The ground-state spin of Cu₈Ni₂Cr as a ring of 10 with one edge capped

Sites 1…5, 8, 9, 10 are Cu²⁺ (s = 1/2); sites 6, 7 are Ni²⁺ (s = 1); site 11 is Cr³⁺ (s = 3/2). H = Σ J Sᵢ·Sⱼ over 12 bonds (model values, cm⁻¹):
J = 40 on 1–2, 1–10, 2–3
J = 20 on 3–4, 4–5, 5–6, 7–8, 8–9, 9–10
J = 10 on 1–11, 2–11
J = −4 on 6–7
Without diagonalizing, which total spin from 1/2 to 15/2 has the least energy E(S)? M is the total Sᶻ.

Bounds are rounded outwards (lower ones down, upper ones up). Differences and the percentage come from the printed bounds.

Lieb–Mattis fails on the loop 1–2–11–1, with its 3 antiferromagnetic bonds. A best collinear state turns 3, 5, 8, 10, 11 down and frustrates 1–2, for an energy −89 + 2×10 = −69 and |M| = 1/2. A matrix-product state certifies E(1/2) ≤ −127.04. Any sector with a lower bound above that is out.

Split H − 46M into solvable pieces, whose minima add up to a lower bound. S(A) sums the spins on the sites A, and a ⊗ b → c gives the sizes of two spins and of their sum. M′ is a piece's own M:
  23.5 S₁·S₁₀ − 23.5M′ is least at 1/2 ⊗ 1/2 → 0: 23.5×(−0.75) − 23.5×0 = −17.625; likewise S₂·S₃
  20 S₃·S₄ − 20M′ is least at 1/2 ⊗ 1/2 → 0: 20×(−0.75) − 20×0 = −15; likewise S₉·S₁₀
  13.5 S₄·S₅ − 13M′ is least at 1/2 ⊗ 1/2 → 0: 13.5×(−0.75) − 13×0 = −10.125; likewise S₈·S₉
  13.5 S₅·S₆ − 20M′ is least at 1/2 ⊗ 1 → 1/2: 13.5×(−1) − 20×(1/2) = −23.5; likewise S₇·S₈
  −4 S₆·S₇ is least at 1 ⊗ 1 → 2: 4×(−1) = −4
  15.5 S₁·S(2,10) is least at 1/2 ⊗ 1 → 1/2: 15.5×(−1) = −15.5; likewise S₂·S(1,3)
  S₁·S(10,11) − 2.5M′ is least at 1/2 ⊗ 2 → 3/2: −1.5 − 2.5×(3/2) = −5.25; likewise S₂·S(3,11)
  6.5 S₅·S(4,6) − 13M′ is least at 1/2 ⊗ 3/2 → 1: 6.5×(−1.25) − 13×1 = −21.125; likewise S₈·S(7,9)
  4.5 S(1,2,11)² − 20M′ is least at spin 3/2: 4.5×3.75 − 20×(3/2) = −13.125
Bonds in several pieces get their full J: 2×15.5 + 9 = 40 on 1–2; 23.5 + 15.5 + 1 = 40 on 1–10; 9 + 1 = 10 on 1–11; 13.5 + 6.5 = 20 on 4–5, 5–6 (and bonds equivalent by symmetry). The pieces' fields total 23.5 + 20 + 2.5 = 46 on 1, 2, 3, 10; 20 + 2×13 = 46 on 4, 5, 8, 9; 20 + 13 = 33 on 6, 7; 20 + 2×2.5 = 25 on 11. The field missing on single spins costs at most 2×13×1 + 21×(3/2) = 57.5. Subtract the squares' s(s+1) terms, 23.625. The sum is −2×17.625 − 2×15 − 2×10.125 − 2×23.5 − 4 − 2×15.5 − 2×5.25 − 2×21.125 − 13.125 − 57.5 − 23.625 = −314.5, so at M = S, E(S) ≥ −314.5 + 46S. That reaches −127.04 at S ≈ 4.08, and excludes S ≥ 9/2.

A moment bound minimizes ⟨H⟩ requiring only ⟨O†O⟩ ≥ 0 for spin polynomials O of a given degree (at degree 3, scalars and vectors on connected sites), and that S² acts as S(S+1) in the moments used. Optimality adds two facts about a sector's lowest state: ⟨[H, Sᵢ·Sⱼ×Sₖ]⟩ = 0, and ⟨[O, [H, O]]⟩ ≥ 0 for O = Σ c Sᵢ·Sⱼ. Certified bounds on E(S) (costs are for S = 1/2), with a dash where one wasn't run:
S | multiplets | degree 1 (30 moments, <0.1 s) ≥ | degree 2 (612, 0.8 s) ≥ | + optimality (612, 1 s) ≥ | + degree 3 (1041, 2 s) ≥ | trial ≤
1/2 | 290 | −205.72 | −128.20 | −127.74 | −127.16 | −127.04
3/2 | 443 | −204.49 | −127.71 | −127.18 | −126.36 | −126.00
5/2 | 418 | −202.34 | −126.36 | – | – | –
7/2 | 282 | −198.99 | −122.05 | – | – | –
The spins not listed are already excluded.

Degree 1 removes none; degree 2 removes S = 5/2 and 7/2; optimality removes none; degree 3 removes S = 3/2. E(1/2) is enclosed to 0.12 cm⁻¹ (0.094% of 127.04). So the ground state has S = 1/2, as the collinear state suggests. The lowest level of another spin lies between −126.36 + 127.04 = 0.68 and −126 + 127.16 = 1.16 cm⁻¹ higher.

Uncertified, symmetrized ⟨Sᵢ·Sⱼ⟩ at S = 1/2 in the last relaxation (trial state in brackets), for one bond of each symmetry class: −0.12 (−0.12) on 1–2, −0.61 (−0.62) on 1–10, −0.48 (−0.48) on 1–11, −0.29 (−0.28) on 3–4, −0.38 (−0.38) on 4–5, −0.85 (−0.85) on 5–6, 0.75 (0.75) on 6–7.